Quantum Max Cut on a gyroelongated triangular cupola, with weights

On 15 qubits, hᵢⱼ = (1 − SWAPᵢⱼ)/2 projects on a singlet. Bound the top eigenvalue λ of Σ w hᵢⱼ over the 33 edges:
w = 3 on 1–2, 1–13, 2–13, 3–4, 3–14, 4–14, 5–6, 5–15, 6–15
w = 2 on 1–7, 2–9, 3–9, 4–11, 5–11, 6–7, 13–14, 13–15, 14–15
w = 1 on 1–6, 1–8, 2–3, 2–8, 3–10, 4–5, 4–10, 5–12, 6–12, 7–8, 7–12, 8–9, 9–10, 10–11, 11–12

Bounds are rounded outwards (lower ones down, upper ones up). Percentages come from the printed bounds, and the share of λ that the matching achieves is rounded down.

Any state's score bounds λ from below. A maximum cut, {1,6,8…12,14,15} | {2,3,4,5,7,13}, misses 1–6, 1–8, 2–3, 2–13, 3–4, 4–5, 6–12, 6–15, 8–9, 9–10, 10–11, 11–12, 14–15, and scores 40/2 as a product state. Singlets on the matching 1–7, 2–13, 3–9, 4–14, 5–11, 6–15 leave 1/4 on the other edges, and score 15 + 45/4 = 26.25.

From above, a star of d edges has Σh ≤ (d+1)/2, so the positive parts of 2⟨h⟩ − 1 form a fractional matching. Its dual, yᵢ + yⱼ ≥ w with y = 3/2 on {1…6,13,14,15} and 1/2 on {7…12}, gives λ ≤ (60 + 16.5)/2 = 38.25.

Squares of Hermitian operators are nonnegative, and expand by h² = h and {hᵢⱼ, hᵢₖ} = (hᵢⱼ + hᵢₖ − hⱼₖ)/2. Images are under the 6 symmetries generated by (1 2)(3 6)(4 5)(7 9)(10 12)(14 15) and (1 3 5)(2 4 6)(7 9 11)(8 10 12)(13 14 15).
  (3 − 2(h₁,₂ + h₁,₁₃ + h₂,₁₃))² = 9 − 6(h₁,₂ + h₁,₁₃ + h₂,₁₃), weight 3, 3 images
  (3 − 2(h₁,₆ + h₁,₇ + h₆,₇))² = 9 − 6(h₁,₆ + h₁,₇ + h₆,₇), weight 1, 3 images
  (3 − 2(h₁,₇ + h₁,₈ + h₇,₈))² = 9 − 6(h₁,₇ + h₁,₈ + h₇,₈), weight 1, 6 images
  (3 − 2(h₁₃,₁₄ + h₁₃,₁₅ + h₁₄,₁₅))² = 9 − 6(h₁₃,₁₄ + h₁₃,₁₅ + h₁₄,₁₅), weight 2
The weighted sum is ≥ 0, with constant 3×3×9 + 3×9 + 6×9 + 2×9 = 180. Each coefficient of −h should reach 6w:
  1–2, 3–4, 5–6: 3×6 = 18
  1–6, 2–3, 4–5: 6
  1–7, 2–9, 3–9, 4–11, 5–11, 6–7: 2×6 = 12
  1–8, 2–8, 3–10, 4–10, 5–12, 6–12: 6
  1–13, 2–13, 3–14, 4–14, 5–15, 6–15: 3×6 = 18
  7–8, 7–12, 8–9, 9–10, 10–11, 11–12: 6
  13–14, 13–15, 14–15: 2×6 = 12
So λ ≤ 180/6 = 30.

Diagonalization certifies 28.1123 ≤ λ ≤ 28.1124. Measured from the lower end, the stars are 36% off and these squares 6.7%. At level k of a hierarchy, a semidefinite program finds the best sum of squares of degree-k polynomials in Paulis or swaps:
  Pauli level 1 (22 moments): λ ≤ 37.5001, 33% off
  swap level 1 (736 moments, 0.4 s): λ ≤ 29.7977, 6.0% off
  Pauli level 2 (736 moments, 1 s): λ ≤ 29.1284, 3.6% off

Uncertified ⟨h⟩ at swap level 1 (in brackets, one of several top eigenstates, symmetrized), for one edge of each symmetry class: 0.43 (0.40) on 1–2, 0.32 (0.22) on 1–6, 0.58 (0.59) on 1–7, 0.44 (0.41) on 1–8, 0.54 (0.52) on 1–13, 0.46 (0.37) on 7–8, 0.50 (0.45) on 13–14. The relaxation puts 31.744 on the 105 pairs within {1…15}, where a total spin ≥ 1/2 allows (15 − 1)(15 + 3)/8 = 31.5. That constraint alone gives 29.7831, closing 1% of the gap.

Total spin 15/2 scores 0. For each lower total spin S, the top eigenvalue, and its bound from swap level 1 with ⟨hS²⟩ = S(S+1)⟨h⟩ imposed:
  S = 13/2, irrep [14,1], dimension 15 − 1 = 14: 7.352; bound 8.038
  S = 11/2, irrep [13,2], dimension 105 − 15 = 90: 14.176; bound 15.215
  S = 9/2, irrep [12,3], dimension 455 − 105 = 350: 20.190; bound 20.780
  S = 7/2, irrep [11,4], dimension 1365 − 455 = 910: 23.605; bound 24.937
  S = 5/2, irrep [10,5], dimension 3003 − 1365 = 1638: 26.140; bound 27.687
  S = 3/2, irrep [9,6], dimension 5005 − 3003 = 2002: 27.724; bound 29.247
  S = 1/2, irrep [8,7], dimension 6435 − 5005 = 1430: 28.112; bound 29.782
Only S = 1/2 and 3/2 have bounds reaching λ.

By the printed squares alone, the matching achieves 26.25/30 ≥ 87.5% of λ.